The number of promoted electrons in AsH₂Cl from density matrices under an energy cap

AsH₂Cl has the mirror plane yz, with z pointing from As to Cl and the AsH₂ bisector tilted by ω from −z towards +y. It has As–H = 1.54 Å, As–Cl = 2.22 Å, ∠HAsH = 91° and ω = 82°. Ĥ is the Coulomb Hamiltonian of 10 electrons (42 more are frozen) in 8 orbitals: 6a″² 17a′² 18a′² 7a″² 19a′² of Hartree–Fock (RHF) in cc-pVDZ, and the 3 virtual combinations closest to the STO-3G space. Its rounded integrals define a finite-basis problem, not the continuum one. Energies are in mEh, with totals counted from E(RHF) = −2694.849 Eh. The Fock levels are 6a″ −536 (44% on H), 17a′ −522 (56% on Cl), 18a′ −473 (80% on Cl), 7a″ −441 (82% on Cl), 19a′ −388 (57% on As), 20a′ 168 (69% on As), 8a″ 290 (56% on As) and 21a′ 394. Percentages are uncertified weights of orbitals on sets of like atoms and, below, of vectors in excitations i → a of the RHF determinant (only the largest are listed).

ψ is the lowest of 606 ¹A′ states (in Cs), and A is the number of promoted electrons, the total occupation of the orbitals that RHF leaves empty. Operators are projected on these states. Enclose ⟨A⟩ in ψ by semidefinite programs over the 583 elements of the one- and two-electron density matrices, given the electron number N, the spin S and an upper bound U on the energy. Bounds are rounded outwards. Widths are taken from the printed bounds; other table entries, intermediate steps and diagnostics use unrounded values.

The one-electron matrix of A has the rounded eigenvalues 0 (×5), 1 (×3). Filling the unrounded ones from either end with 5 pairs gives A₋ = 0 ≤ A ≤ A₊ = 6. Every state has ⟨O†O⟩ ≥ 0 for O ~ aa (D), a†a† (Q) and a†a (G), and ⟨O†O + OO†⟩ ≥ 0 for aaa (T1) and a†aa (T2). For O ~ a†a that keep its spin and spatial symmetry, the eigenstate ψ also obeys 13 Brillouin equations ⟨[Ĥ, O]⟩ = 0 (B) and, being the lowest, stability, ⟨[O†, [Ĥ, O]]⟩ ≥ 0 (St). So ⟨A⟩ lies between the extremes of A over all density matrices that pass these tests and have ⟨Ĥ⟩ ≤ U; no gap is needed. With U = −37.35, from full CI, verified dual solutions give these intervals, whose widths are in units of 0.0786, the distance from RHF's 0 to the uncertified true 0.0786:
conditions | largest block | seconds | energy ≥ | ⟨A⟩ | width
D and occupations ≤ 2 | 21 | 0.62 | −3729 | [A₋, A₊] | 76
DQ | 21 | 1.2 | −83 | [0.00, 0.56] | 7.1
DQG | 34 | 2.5 | −41.4 | [0.04, 0.16] | 1.5
DQG + B | 34 | 2.7 | −41.4 | [0.04, 0.16] | 1.5
DQG + T1 + T2 | 260 | 100 | −37.395 | [0.073, 0.085] | 0.15
DQG + T1 + T2 + B | 260 | 100 | −37.395 | [0.073, 0.085] | 0.15

B removes under 3% of the DQG width. It cannot raise the energy bound, since the relaxed set is closed under orbital rotations. T1 and T2 take the distance from that bound to U from 4.05 to 0.045, for which a square-root law predicts a width of 0.12×√(0.045/4.05) ≈ 0.013; it is 0.012. Keeping occupations between 0 and 2, DQG + B gives [0.03, 0.19] without D, [0.03, 0.25] without Q and [0.01, 0.55] without G.

On states of this N and S, with the squares O†O sorted by O's spin, the DQG certificates read, with rounded multipliers, A − 0.04 ⪰ 0.00474(U − Ĥ) + squares, whose mean in ψ includes 32% from singlet G, 29% from triplet G and 17% from singlet D; and 0.16 − A ⪰ 0.00934(U − Ĥ) + squares, whose mean in ψ includes 32% from singlet G, 22% from singlet Q and 22% from triplet G. DQG's extreme one-electron density matrices (uncertified) differ most in:
element | of A | at the minimum | in ψ | at the maximum
20a′ | 1 | 0.014 | 0.029 | 0.064
19a′ | 0 | 1.989 | 1.978 | 1.953
8a″ | 1 | 0.015 | 0.030 | 0.051
17a′–20a′ | 0 | 0.015 | 0.033 | 0.051
The minimum has |⟨[Ĥ, O]⟩| = 6.3 for the rotation of 17a′ into 20a′, and a violated doublet T2 condition, led by a†(17a′) a(19a′) a(8a″). The maximum has |⟨[Ĥ, O]⟩| = 11 for the rotation of 17a′ into 20a′, and a violated doublet T2 condition, led by a†(21a′) a(20a′) a(8a″).

Looser caps give these intervals, beside the extremes over genuine states under the same cap:
cap U | all ¹A′ states (uncertified) | DQG | DQG + B | DQG + B + St
none | – | [A₋, A₊] | [A₋, 5.97] | [A₋, 4.32]
0 (RHF) | [0.00, 0.33] | [A₋, 0.37] | [A₋, 0.37] | [A₋, 0.37]
−36.2 (CISD) | [0.053, 0.109] | [0.03, 0.17] | [0.03, 0.17] | [0.03, 0.17]
−37.35 (full CI) | [0.0765, 0.0807] | [0.04, 0.16] | [0.04, 0.16] | [0.04, 0.16]

With no cap, B and St leave 72% of DQG's interval, and B alone 99.5%. Every other configuration has A ≥ 1, so the RHF determinant has a weight of at least 0.915 in ψ.